Is there a gap in a chain of 3 species with biased exchange?

Each site of an infinite chain has the states |0⟩, |1⟩, |2⟩, and H = Σhᵢ, where hᵢ acts on 2 consecutive sites as P₁ + 3P₂, with orthogonal projectors on
P₁: 2|01⟩ − 3|10⟩
P₂: |02⟩ − 2|20⟩
Bound Δ, the infimum of the positive spectrum over all finite defects and domain walls between zero-energy states.

All bounds are rounded outwards (lower ones down, upper ones up). The percentage after “at least” comes from the printed bounds, and is rounded down.

The moves conserve the counts N(1) and N(2). Up to period 3, the repeating patterns on which no term acts are 0, 1, 2, 12, 112 and 122.

Upper bounds. H maps a finite defect in such patterns only to other shapes and positions of it, and any positive level among these is at least Δ (z is the Bloch phase per step, tried at ±1). A search of hundreds of defects for low levels gave these examples:
- …000 2 000… only hops, in steps of 1. On it 5H = 15 − 6z − 6z⁻¹. At z = 1 this is 3/5.
- …1212 0 1212… and …2121 0 2121… form a closed class, which travels in steps of 2. On it 65H = [[176,−78−30z⁻¹], [−78−30z,84]]. At z = 1 the lowest level is (130 − 2√3445)/65 ≤ 0.1941.
- …000 1 000… only hops, in steps of 1. On it 13H = 13 − 6z − 6z⁻¹. At z = 1 this is 1/13.

On 3 sites, h₁+h₂ splits the strings on which it acts into connected classes:
001 010 100 (and 1 more with this spectrum): [[4,−6,0], [−6,13,−6], [0,−6,9]]/13, eigenvalues 0, 7/13, 19/13
002 020 200 (and 1 more with this spectrum): [[3,−6,0], [−6,15,−6], [0,−6,12]]/5, eigenvalues 0, 9/5, 21/5
012 102 120: [[20,−30,0], [−30,84,−78], [0,−78,156]]/65, characteristic polynomial x(65x² − 260x + 168), eigenvalues 0, 0.810, 3.19
021 201 210: [[39,−78,0], [−78,176,−30], [0,−30,45]]/65, characteristic polynomial x(65x² − 260x + 147), eigenvalues 0, 0.681, 3.32

On 4 sites, h₁+h₂+h₃ has these lowest classes:
0001 0010 0100 1000 (and 1 more with this spectrum): [[4,−6,0,0], [−6,13,−6,0], [0,−6,13,−6], [0,0,−6,9]]/13, characteristic polynomial x(x − 1)(169x² − 338x + 97), eigenvalues 0, (13 − 6√2)/13, 1, (13 + 6√2)/13
0011 0101 0110 1001 1010 1100: [[4,−6,0,0,0,0], [−6,17,−6,−6,0,0], [0,−6,13,0,−6,0], [0,−6,0,13,−6,0], [0,0,−6,−6,22,−6], [0,0,0,0,−6,9]]/13, characteristic polynomial x(x − 1)(169x² − 338x + 97)(169x² − 507x + 266), eigenvalues 0, (13 − 6√2)/13, (39 − √457)/26, 1, (13 + 6√2)/13, …
0211 2011 2101 2110: [[39,−78,0,0], [−78,176,−30,0], [0,−30,65,−30], [0,0,−30,45]]/65, characteristic polynomial x(845x³ − 4225x² + 5111x − 1371), eigenvalues 0, 0.377, 1.29, 3.33

Lower bounds. Let εₘ be the least nonzero level of m consecutive terms with open ends. Terms more than 1 apart commute, so their products are ≥ 0, and ‖h‖ ≤ 3. Squaring the block and adding its translates, as Knabe did, then gives Δ ≥ (mεₘ − 3)/(m − 1), which no length below makes positive. A semidefinite program also finds a γ for which H² − γH splits into positive m-term pieces and positive distant products, so Δ ≥ γ.
m | largest matrix | εₘ ≥ | in the class of | unknowns in the program | γ | seconds
2 | 3 | 7/13 | 001 | 2 | 0.0769230 | 0.02
3 | 6 | 0.3472 | 0001 | – | not run | <0.01
4 | 10 | 0.2532 | 00001 | – | not run | 0.02
5 | 20 | 0.2005 | 000001 | – | not run | 0.04
6 | 35 | 0.1674 | 0211111 | – | not run | 0.1
7 | 70 | 0.1460 | 02111111 | – | not run | 0.3

A short certificate, checked exactly, is M = {h₁,h₂} + ΣᵢΣ_P aᵢ(P) g(P) Pᵢ ≥ 0, where h = Σg(P) P:
projector | g | a₁, a₂ | g − Σa
P₁ | 1 | 6/13, 6/13 | 1/13
P₂ | 3 | 5/3, 49/39 | 1/13
The anticommutators have total weight 1 at distance 1, as in H², and farther terms commute and have products ≥ 0. So the translates of M add up to at most H² − (1/13)H, and Δ ≥ 1/13. On each class of connected states on which a term acts, M is
001 010 100 (and 1 more with this spectrum): [[24,−60,36], [−60,150,−90], [36,−90,54]]/169, eigenvalues 0 (×2), 228/169
002 020 200 (and 1 more with this spectrum): [[245,−724,468], [−724,2241,−1586], [468,−1586,1300]]/325, characteristic polynomial x(8125x² − 94650x + 40173), eigenvalues 0, 0.441, 11.2
012 102 120: [[120,−414,468], [−414,1609,−1976], [468,−1976,2548]]/845, eigenvalues 0, 0.0854, 4.98
021 201 210: [[845,−2002,468], [−2002,4748,−1116], [468,−1116,270]]/845, characteristic polynomial x(4225x² − 29315x + 294), eigenvalues 0, 0.0100, 6.93

The certificate meets the last defect's level, so Δ = 1/13 exactly. The level ε₇ exceeds Δ by at least 89%.